Ground-state positivity for the cluster model in a field on a graph of six sites and ten bonds

Each site has a spin ½ with Pauli matrices X, Y, Z, and a string is a product of these. Without a trial state, bound ⟨O⟩ from below in every ground state, for
  (a) H = −X₁Z₂ − 2Z₁X₂Z₃Z₄Z₅ − Z₂X₃Z₄Z₅Z₆ − Z₂Z₃X₄Z₅Z₆ − Z₂Z₃Z₄X₅Z₆ − 3Z₃Z₄Z₅X₆ − X₁ − X₂ − X₃ − X₄ − X₅ − X₆
    O = X₂
  (b) H = −3X₁Z₂ − 2Z₁X₂Z₃Z₄Z₅ − 3Z₂X₃Z₄Z₅Z₆ − 3Z₂Z₃X₄Z₅Z₆ − Z₂Z₃Z₄X₅Z₆ − 3Z₃Z₄Z₅X₆ − Y₁ − Y₂ − Y₃ − Y₄ − 2Y₅ − 2Y₆
    O = X₁Z₂
  (c) H = −2X₁Z₂ − 2Z₁X₂Z₃Z₄Z₅ − 2Z₂X₃Z₄Z₅Z₆ − 2Z₂Z₃X₄Z₅Z₆ − 2Z₂Z₃Z₄X₅Z₆ − 2Z₃Z₄Z₅X₆ − X₁ − X₂ − X₃ − X₄ − X₅ − X₆
    O = X₁Z₂
  (d) H = −4X₁Z₂ − 4Z₁X₂Z₃Z₄Z₅ − 4Z₂X₃Z₄Z₅Z₆ − 4Z₂Z₃X₄Z₅Z₆ − 4Z₂Z₃Z₄X₅Z₆ − 4Z₃Z₄Z₅X₆ − 3X₁ − 3X₂ − 3X₃ − 3X₄ − 3X₅ − 3X₆
    O = X₂

Lower bounds are rounded down. Percentages come from the rounded numbers as printed.

(a) No operator A can lower a ground state's energy E₀, so ⟨A†[H, A]⟩ = ⟨A†(H − E₀)A⟩ ≥ 0. Write Re for the Hermitian part. Take
  A₁ = 4X₁Z₂ − iX₁Y₂
    [H, A₁] = 2X₂ + 2X₁X₂X₃Z₄Z₅Z₆ + 2X₁X₂Z₃X₄Z₅Z₆ + 2X₁X₂Z₃Z₄X₅Z₆ + 8iX₁Y₂ − 2X₁Z₂
    Re(A₁†[H, A₁]) = −16 + 2X₁Z₂ + 2Z₂X₃Z₄Z₅Z₆ + 2Z₂Z₃X₄Z₅Z₆ + 2Z₂Z₃Z₄X₅Z₆ + 34X₂
Let W = 7Re(A₁†[H, A₁]), and compare it with O term by term:
operator | coefficient in W | in 238·O
X₂ | 7·34 = 238 | 238
X₁Z₂ | 7·2 = 14 | 0
Z₂X₃Z₄Z₅Z₆ | 7·2 = 14 | 0
Z₂Z₃X₄Z₅Z₆ | 7·2 = 14 | 0
Z₂Z₃Z₄X₅Z₆ | 7·2 = 14 | 0
1 | 7·(−16) = −112 | 0
So 238·O = W + 112 − 14X₁Z₂ − 14Z₂X₃Z₄Z₅Z₆ − 14Z₂Z₃X₄Z₅Z₆ − 14Z₂Z₃Z₄X₅Z₆. As ⟨W⟩ ≥ 0 and no string's mean exceeds 1 in size, ⟨O⟩ ≥ (112 − 14 − 14 − 14 − 14)/238 = 4/17 ≥ 0.2352.

Numerically (uncertified) the mean is 0.328, of which the bound proves 72%.

(b) Squares have nonnegative means in any state. Take
  A₁ = Z₁ − iY₁Z₂
    [H, A₁] = 6iY₁Z₂ − 6Z₁ − 2iX₁ − 2Y₁X₂
    Re(A₁†[H, A₁]) = −12 + 12X₁Z₂ + 2Y₁ + 2Y₂
  A₂ = 1 − 3Y₁ − 2iZ₁Z₂ + Y₁Y₂
    A₂†A₂ = 15 − 12X₁Z₂ − 6Y₁ − 6Y₂ + 2Y₁Y₂
Let W = 3Re(A₁†[H, A₁]) + A₂†A₂:
operator | in W | in 24·O
X₁Z₂ | 3·12 − 12 = 24 | 24
Y₁ | 3·2 − 6 = 0 | 0
Y₂ | 3·2 − 6 = 0 | 0
Y₁Y₂ | 2 | 0
1 | 3·(−12) + 15 = −21 | 0
So 24·O = W + 21 − 2Y₁Y₂. Thus ⟨O⟩ ≥ (21 − 2)/24 = 19/24 ≥ 0.7916.

Numerically the mean is 0.969, of which the bound proves 82%.

(c) Take
  A₁ = 7Z₁ − 6iY₁Z₂
    [H, A₁] = 28iY₁Z₂ − 24Z₁ + 14iY₁ − 12Z₁Z₂ + 12Y₁Y₂
    Re(A₁†[H, A₁]) = −336 + 340X₁Z₂ + 170X₁ − 168Z₂ + 72X₂
  A₂ = 9 − 12X₂ − 8iX₁Y₂
    A₂†A₂ = 289 − 216X₂ − 192X₁Z₂
  A₃ = 1 − X₁Z₂ − X₁ + Z₂
    A₃² = 4 − 4X₁Z₂ − 4X₁ + 4Z₂
Let W = 3Re(A₁†[H, A₁]) + A₂†A₂ + 127A₃²:
operator | in W | in 320·O
X₁Z₂ | 3·340 − 192 + 127·(−4) = 320 | 320
X₁ | 3·170 + 127·(−4) = 2 | 0
Z₂ | 3·(−168) + 127·4 = 4 | 0
X₂ | 3·72 − 216 = 0 | 0
1 | 3·(−336) + 289 + 127·4 = −211 | 0
So 320·O = W + 211 − 2X₁ − 4Z₂. Thus ⟨O⟩ ≥ (211 − 2 − 4)/320 = 41/64 ≥ 0.6406.

Numerically the mean is 0.988, of which the bound proves 65%.

(d) Take
  A₁ = 5X₁Z₂ − iX₁Y₂
    [H, A₁] = 8X₂ + 8X₁X₂X₃Z₄Z₅Z₆ + 8X₁X₂Z₃X₄Z₅Z₆ + 8X₁X₂Z₃Z₄X₅Z₆ + 30iX₁Y₂ − 6X₁Z₂
    Re(A₁†[H, A₁]) = −60 + 8X₁Z₂ + 8Z₂X₃Z₄Z₅Z₆ + 8Z₂Z₃X₄Z₅Z₆ + 8Z₂Z₃Z₄X₅Z₆ + 156X₂
Let W = Re(A₁†[H, A₁]):
operator | in W | in 156·O
X₂ | 156 | 156
X₁Z₂ | 8 | 0
Z₂X₃Z₄Z₅Z₆ | 8 | 0
Z₂Z₃X₄Z₅Z₆ | 8 | 0
Z₂Z₃Z₄X₅Z₆ | 8 | 0
1 | −60 | 0
So 156·O = W + 60 − 8X₁Z₂ − 8Z₂X₃Z₄Z₅Z₆ − 8Z₂Z₃X₄Z₅Z₆ − 8Z₂Z₃Z₄X₅Z₆. Thus ⟨O⟩ ≥ (60 − 8 − 8 − 8 − 8)/156 = 7/39 ≥ 0.1794.

Numerically the mean is 0.246, of which the bound proves 73%.